Seven bosons on Haldane's sphere at 2l = 23 with Gaussian repulsion

N = 7 bosons share the 24 orbitals of one Landau level on a sphere, a finite shell with l = 23/2. That is one flux quantum below the value 2l = 4 N − 4 of Laughlin's ν = 1/4 state. With n_m the number of pairs of angular momentum 2l − m (m even), and Haldane's pseudopotentials V_m as coefficients,
H = 0.835 n₀ + 0.591 n₂ + 0.428 n₄ + 0.318 n₆ + 0.243 n₈ + 0.191 n₁₀ + 0.154 n₁₂ + 0.129 n₁₄ + 0.111 n₁₆ + 0.099 n₁₈ + 0.091 n₂₀ + 0.087 n₂₂.
These are the rounded values for exp(−r²/18) in the n = 0 Landau level, with r the chord in magnetic lengths ℓ and radius √(23/2). There is no neutralizing background. Bound the ground-state energy E.

Bounds are rounded outwards (lower ones down, upper ones up), and the certificate's constant down. Gaps come from the printed numbers, and the shares of the excess are rounded to sum to 100%.

The 12 numbers n_m ≥ 0 sum to 21. Spread evenly over the pair states they give 8.037, the mean energy of all 2,035,800 states. The occupations 200000000000300000001001 of the L_z orbitals give E ≤ 6.877. An unrestricted condensate (0.4 s) gives E ≤ 7.577. The best vector in 38,882 occupation states (4 s) gives E ≤ 5.781. Gaps to the best upper bound are given as shares of the 2.256 gained below that mean.

Minimizing ⟨H⟩ over mean n_m, under conditions that every state obeys, bounds E from below. The rank-k density multipole has the square G_k = 7 + 2 Σ R_k(m) n_m ≥ 0, where the 6j symbol in R_k(m) = 24(−1)^m{23/2 23/2 23−m; 23/2 23/2 k} makes it a polynomial in x = (23 − m)(24 − m)/287.5 − 1: R₁ = x, R₂ = (1725 x² + 6 x − 575)/1144.
With G₁ alone, the minimum 5.095 has n₈ ≈ 20.85 and n₁₀ ≈ 0.151, where R₁ ≈ −0.165, −0.367 and G₁ = 0. Dually, with rounded multipliers, every V_m ≥ 0.2855 + 0.2578 R₁, and Σ R_k n_m ≥ −3.5, so E ≥ 21·0.2855 − 3.5·0.2578 ≥ 5.093.
With G₁ and G₂ alone, the minimum 5.633 has n₄ ≈ 0.292, n₆ ≈ 16.05 and n₂₂ ≈ 4.66, where R₂ ≈ −0.345, −0.496, 0.979 and G₁ = G₂ = 0. Dually, again with rounded multipliers, every V_m ≥ 0.3467 + 0.3655 R₁ + 0.1054 R₂, so E ≥ 21·0.3467 − 3.5·0.4709 ≥ 5.632.
With G₁, …, G₃ alone, the minimum 5.686 has n₄ ≈ 3.15, n₆ ≈ 11.45, n₁₆ ≈ 5.78 and n₂₀ ≈ 0.618, where R₃ ≈ −0.410, −0.106, −0.091, −0.760 and G₁ = G₂ = G₃ = 0.
Each row gives the bound, and the multipole that its minimum violates most, both from unrounded n_m.
conditions | E ≥ | gap | worst multipole | time
G_k, k ≤ 1 | 5.095 | 30% | G₂ = −12 | <1 ms
G_k, k ≤ 2 | 5.633 | 6.6% | G₇ = −7.3 | <1 ms
G_k, k ≤ 3 | 5.686 | 4.2% | G₆ = −2.0 | <1 ms
G_k, k ≤ 4 | 5.686 | 4.2% | G₆ = −2.0 | <1 ms
G_k, k ≤ 5 | 5.686 | 4.2% | G₆ = −2.0 | <1 ms
G_k, k ≤ 6 | 5.686 | 4.2% | all ≥ 0 | 1 ms
Onsager's choice, subtracting the potential's own multipole expansion, gives 5.657 (gap 5.5%).

A rounded certificate for the full linear program subtracts
0.1884 G₁ + 0.0623 G₂ + 0.0097 G₃ + 0.0001 G₆
from H, leaving the constant −1.82350 and pair energies ≥ 0.35750. So E ≥ 21·0.35750 − 1.82350 ≥ 5.684. The best trial state's excess of 0.097 over that sits, by unrounded values, in G₂ (37%), G₃ (31%) and G₁ (21%), with the other 11% in smaller terms. The unrounded certificate, which isn't printed, proves the stronger 5.686.

In all, 5.686 ≤ E ≤ 5.781, with the lower bound from the unrounded certificate.

The mean n_m for m ≤ 18 at each optimum, and the structure factor from all the unrounded n_m (uncertified):
m | x | spread evenly | linear program | best trial
0 | 0.92 | 3.29 | 0 | 0.0008
2 | 0.61 | 3.01 | 0 | 0.62
4 | 0.32 | 2.73 | 3.30 | 5.47
6 | 0.06 | 2.45 | 11.11 | 4.28
8 | −0.17 | 2.17 | 0 | 2.54
10 | −0.37 | 1.89 | 0 | 1.71
12 | −0.54 | 1.61 | 0.82 | 1.52
14 | −0.69 | 1.33 | 0 | 1.50
16 | −0.81 | 1.05 | 4.59 | 1.37
18 | −0.90 | 0.77 | 0 | 1.05
G_k/7 for k = 1, …, 12, linear program: 0, 0, 0, 1.98, 2.18, 0, 0.45, 1.23, 1.49, 1.24, 0.17, 0.77.
Best trial: 0.02, 0.08, 0.43, 1.39, 1.49, 1.01, 0.81, 0.80, 0.92, 1.09, 1.24, 1.37.

Adding ⟨H⟩ ≤ 5.781 and extremizing each quantity proves that every ground state has ⟨n₀⟩ ≤ 1.28, ⟨n₂⟩ ≤ 3.36, ⟨G₅⟩ ≤ 19.38 and G₁ ≤ 0.500. As L(L + 1) = 143.75 G₁, its angular momentum is L ≤ 15/2, out of a possible 161/2.